Boundary terms in a cluster bound for the extended Hubbard model on the triangular lattice at n = 1

Spin-½ electrons move on an infinite two-dimensional lattice. The bond vectors, in the lattice basis, are (1,0), (0,1), (1,1). Each site has six bonds.

  H = Σ_bonds [−t T_ij + V q_i q_j] + Σ_sites (U/2) q_i²,

with T_ij = Σ_σ (c†_iσ c_jσ + h.c.) and q_i = n_i − 1. Here t = 1, V = 3 and U = 8. There is n = 1 electron per site, and e is the ground-state energy per site.

Take the cluster 00 01 02 11 12, with sites numbered 1 to 5 in that order. Sites are named by position, so 10 is the site at (1,0). Which equalities between the means of equivalent operators raise its lower bound on e most, once the weights of H's own terms are optimized?

Bounds are rounded outwards (lower ones down, upper ones up). Gaps and percentages come from the printed numbers.

Averaging a ground state over the lattice's symmetries keeps its energy and gives equivalent terms equal means. So if a cluster operator h has the same total coefficient, for each type of term, as one cell of H − μ Σ q_i, then e = ⟨h⟩, which is at least the lowest level λ of h over all sectors of particle number and Sᶻ. Each bound has its own best μ, and a cluster's means refer to a mixture of the lowest states of h with the right density. The cluster has the bonds 12 14 23 24 25 35 45. Equal weights give
  h = −(3/7)(T_12 + T_14 + T_23 + T_24 + T_25 + T_35 + T_45) + 0.8(q_1² + q_2² + q_3² + q_4² + q_5²) + (9/7)(q_1 q_2 + q_1 q_4 + q_2 q_3 + q_2 q_4 + q_2 q_5 + q_3 q_5 + q_4 q_5) − μ[0.2(q_1 + q_2 + q_3 + q_4 + q_5)],
and e ≥ −2.5065 at μ ≈ 0.00. The largest sector has 100 states. Some of the means that should agree are (uncertified)
  q_1² 0.455, q_2² 0.560, q_4² 0.581;
  T_12 1.015, T_14 1.073, T_24 0.526, T_45 0.843;
  q_1 q_2 −0.232, q_1 q_4 −0.316, q_2 q_4 −0.048, q_4 q_5 −0.371;
  q_1 0.166, q_2 −0.315, q_4 −0.008.
The optimized weights, at μ = 1.12, round to
  h = −0.77(T_12 + T_23)/2 − 0.58(T_14 + T_35)/2 − 1.18(T_24 + T_25)/2 − 0.47 T_45 + 0.49(q_1² + q_3²)/2 + 1.94 q_2² + 1.57(q_4² + q_5²)/2 + 2.36(q_1 q_2 + q_2 q_3)/2 + 1.41(q_1 q_4 + q_3 q_5)/2 + 4.25(q_2 q_4 + q_2 q_5)/2 + 0.98 q_4 q_5 − 0.02(q_1 + q_3)/2 − 0.52 q_2 − 0.58(q_4 + q_5)/2.
With 0, 1, 2, … electrons the lowest levels are about 14.12, 4.82, −0.90, −1.94, −2.025, −2.021, −2.021, −1.81, −0.92, 3.65, 11.88. The proved minimum gives e ≥ −2.0255. A separate certificate, not shown, has less rounded coefficients, and its own minimum over all particle numbers gives −2.0207.

Upper bounds come from trial states. Uncorrelated sites, filled at random so as to minimize just the on-site terms, have energy 0. A Hartree–Fock state in a tripled cell (local spins up to 0.43, a net spin of 0.17 per site, densities that differ by up to 1.65 on equivalent sites) gives e ≤ −0.9061. Separate strips holding 5/6 of the bonds, in matrix-product states of bond dimension 50, give e ≤ −0.6883. A gap is the distance from a lower bound to −0.9061, relative to the energy 0.9061 gained over the uncorrelated sites.

If operators F and G are equivalent in the lattice, a multiple of F − G may be added to h, and the best one forces ⟨F⟩ = ⟨G⟩. Below, operators are averaged over the permutations generated by (1 3)(4 5). We write S_i for the spin at i, X_ij = Σ_σ (c†_iσ c_jσ + h.c.)(n_i,−σ − ½), S_ij = ½ c†_i σ c_j + h.c. (σ being the Pauli matrices) and R_kij = c†_k↑ c†_k↓ (c_i↓ c_j↑ + c_j↓ c_i↑) + h.c. For the five types of operator whose means disagree most, among simple ones on up to three orbitals, imposing just the most violated relation gives
  q_4 T_35 − q_4 T_23, with mean 0.105: e ≥ −2.0092;
  X_42 − X_21, with mean 0.100: e ≥ −1.9935;
  R_415 − R_215, with mean 0.079: e ≥ −2.0171;
  R_425 − R_412, with mean 0.078: e ≥ −2.0165;
  q_1² T_45 − q_4² T_35, with mean 0.062: e ≥ −2.0137.
Each step below makes such trials and keeps the best, reoptimizing all coefficients. An arrow is a translation, and ~ another symmetry.
step | F | G | their sites | ⟨F⟩, ⟨G⟩ before | both after | lower bound | its rise as a share of the starting gap
1 | X_42 | X_21 | 11 01 ~ 01 00 | 0.075, −0.025 | 0.019 | −1.9935 | 2.4%
2 | q_1 T_24 | q_4 T_12 | 00 01 11 ~ 11 00 01 | −0.075, −0.159 | −0.115 | −1.9773 | 1.5%
3 | q_4 T_35 | q_4 T_23 | 11 02 12 ~ 11 01 02 | 0.202, 0.090 | 0.139 | −1.9658 | 1.0%
4 | S_4·S_12 | S_1·S_24 | 11 00 01 ~ 00 01 11 | −0.103, −0.181 | −0.122 | −1.9503 | 1.4%
5 | S_2·S_45 | S_2·S_14 | 01 11 12 ~ 01 00 11 | −0.084, −0.160 | −0.121 | −1.9455 | 0.4%
6 | S_2·S_4 | S_1·S_2 | 01 11 ~ 00 01 | −0.060, −0.108 | −0.079 | −1.9348 | 1.0%
7 | X_14 | X_41 | 00 11 ~ 11 00 | 0.061, −0.012 | 0.015 | −1.9295 | 0.5%
8 | R_412 | R_425 | 11 00 01 ~ 11 01 12 | 0.173, 0.103 | 0.133 | −1.9257 | 0.3%
9 | q_4 q_1² | q_1 q_4² | 11 00 ~ 00 11 | 0.014, −0.016 | −0.002 | −1.9218 | 0.3%
10 | X_24 | X_12 | 01 11 ~ 00 01 | 0.032, −0.001 | 0.021 | −1.9192 | 0.2%
11 | q_4² T_12 | q_1² T_24 | 11 00 01 ~ 00 01 11 | 0.352, 0.315 | 0.338 | −1.9161 | 0.3%
12 | q_4 T_25 | q_2 T_14 | 11 01 12 ~ 01 00 11 | −0.118, −0.149 | −0.131 | −1.9142 | 0.2%

At step 2 the largest mismatch, 0.108 between R_425 and R_412, would have gained 0.0018, against 0.0162 for the one kept.

Optimizing the weights of H's terms imposes 10 relations and gives −2.0207. Whole families, with P_ij = c†_i↑ c†_i↓ c_j↓ c_j↑ + h.c. and Y_ij = Σ_σ (c†_iσ c_jσ + h.c.)(n_i,−σ − n_j,−σ)², add to that:
family | more relations | lower bound | share of that gap closed
+ X_ij | 7 | −1.9735 | 4.2%
+ S_k·S_ij | 8 | −1.9741 | 4.2%
+ q_k S_i·S_j | 8 | −1.9826 | 3.4%
+ q_i q_j² | 7 | −1.9937 | 2.4%
+ q_k T_ij | 8 | −1.9938 | 2.4%
+ q_k² T_ij | 8 | −2.0027 | 1.6%
+ q_k² S_i·S_j | 8 | −2.0049 | 1.4%
+ R_kij | 8 | −2.0079 | 1.1%
+ S_i·S_j | 3 | −2.0138 | 0.6%
+ P_ij | 3 | −2.0185 | 0.2%
+ Y_ij | 3 | −2.0191 | 0.1%
+ q_i² q_j² | 3 | −2.0198 | 0.1%
+ q_k q_i q_j | 2 | −2.0201 | 0.1%
+ the families on up to two orbitals together | 26 | −1.9486 | 6.5%
+ the families on up to three orbitals together | 76 | −1.8667 | 14%
The first eight families' largest mismatches at the optimized weights are X_42 0.075 against X_21 −0.025; S_2·S_45 −0.108 against S_2·S_14 −0.167; q_4 S_1·S_2 0.044 against q_1 S_2·S_4 0.012; q_1 q_2² 0.017 against q_2 q_4² −0.015; q_4 T_35 0.202 against q_4 T_23 0.097; q_1² T_45 0.419 against q_4² T_35 0.357; q_4² S_3·S_5 −0.032 against q_4² S_2·S_3 −0.056; R_415 0.273 against R_215 0.194.
The last row took 2 s from a warm start, and the twelve chosen relations reach 69% of its gain over their starting point.

The gap 0.9606 of the best bound splits among the terms of H by the difference of their uncertified means:
term | coefficient per site | mean in the bound | in the best trial state | part of the gap
q_i² | 4 | 0.43949 | 0.60103 | 0.6462
T_ij | −3 | 0.80489 | 0.35162 | 1.3598
q_i q_j | 9 | −0.13443 | −0.25060 | −1.0455
These approximate parts add up to 0.9605.

Result: −1.8667 ≤ e ≤ −0.9061, a gap of 106%. The lower bound comes from adding the families on up to three orbitals together, by a separate certificate that is not shown.